Stretching zero-point energy of FBCl

Consider the 2 bonds of FBCl, leaving out all other motion: 1 is B–F (1.304 Å, a = 2.15 Å⁻¹); 2 is B–Cl (1.746 Å, a = 1.77 Å⁻¹). With Δrᵢ a bond's extension and aᵢ its Morse parameter, let xᵢ = aᵢΔrᵢ ∈ ℝ, pᵢ = −i∂/∂xᵢ and yᵢ = 1 − exp(−xᵢ). Wilson's kinetic matrix and B3LYP/def2-TZVPP force constants, rounded and without couplings under 0.4%, give symmetric matrices g and f. In cm⁻¹, H = p·gp + y·fy, with

p·gp = 11.2p₁² + 6.31p₂² − 6.3p₁p₂,
y·fy = 39400y₁² + 26900y₂² + 9000y₁y₂.

Bound its lowest eigenvalue E. All claims are about this model, not about experiment.

Bounds, including any figure marked "at least" or "at most", are rounded outwards (lower ones down, upper ones up); within lower bounds, ε and d·η/2 are rounded up, and the bonds' energies down, while the full N is shrunk slightly. The percentages below come from the printed numbers.

Uncoupled, each bond would be a Morse oscillator with energy √(gᵢᵢfᵢᵢ) − gᵢᵢ/4, in all 661.489 + 410.416 = 1071.905. Since |2gᵢⱼpᵢpⱼ| ≤ ε(gᵢᵢpᵢ² + gⱼⱼpⱼ²) for ε = |gᵢⱼ|/√(gᵢᵢgⱼⱼ), and likewise for f, paying for the cross terms leaves the shares (0.625, 0.625) of the gᵢᵢ and (0.861, 0.861) of the fᵢᵢ. So E ≥ 485.55 + 301.24 = 786.79, and with one quantum in bond 2 the next level is at least 1383.35.

Completing a square with any vector field F(x) gives p·gp ≥ div F − F·g⁻¹F. Take F = N(y − η) for a matrix N with diagonal d, so that div F = Σdᵢ(1 − yᵢ), and put η = f⁻¹d/2. What remains is a quadratic form, and

E ≥ tr N − d·η/2 whenever f − Nᵀg⁻¹N ⪰ 0.

For N = diag(576.3, 335) that matrix has the pivots 4900, 16.0, and E ≥ 911.3 − 2.80. The choice N = √(gf) makes the matrix vanish. Its trace is half the sum of the harmonic frequencies 758.8, 1324.7, which before their rounding is at least 1041.77. It has d = (651.21, 390.56) and η = (0.00758, 0.00599), whose unrounded values give d·η/2 ≤ 3.64. A rounded version that passes the test exactly is N = [651.21, −32.96; −91.88, 390.55], which gives 1038.12.

From above, take the product of exp(−bᵢ(1 − mᵢ)xᵢ + bᵢyᵢ), with b = (59.31, 65.29) and means ⟨y⟩ = m = (0.0077, 0.00637). Its energy is 534.26 (kinetic) + 534.29 (variances) + 3.87 (m·fm). Ritz's method multiplies it by polynomials in y. Each distance below is to the best opposite bound, 1038.2362 or 1038.2391, relative to the anharmonic correction 3.64.

method | bound | distance | time
N diagonal | ≥ 908.50 | 3560% | 20 ms
N full (4 entries) | ≥ 1038.13 | 3.0% | 2 ms
degree 0 (1 function) | ≤ 1072.5 | 941% | 10 ms
degree 2 (6 functions) | ≤ 1039.6 | 37% | 10 ms
degree 4 (15 functions) | ≤ 1038.303 | 1.8% | 10 ms
degree 6 (28 functions) | ≤ 1038.2420 | 0.16% | 20 ms
degree 8 (45 functions) | ≤ 1038.2391 | 0.080% | 20 ms

Temple's inequality, with the variance 0.9540 at degree 8 and the next level's bound 1383.35, gives E ≥ 1038.2362. That beats the full N. So 1038.2362 ≤ E ≤ 1038.2391 for FBCl, and the uncoupled value is too high by at least 33.

Relative to the diagonal, bonds 1 and 2 are coupled by −0.375 in g and 0.138 in f, and their y's have correlation −0.252 in the Ritz state. Ignoring it costs at most 130 from below (N diagonal) and at most 35 from above (a product).

Gaps and ratios use the printed bounds unless stated. Intermediate decimals and uncertified values are each rounded from full precision. The final lower bound is from Temple's inequality. The rounded N that is printed proves less.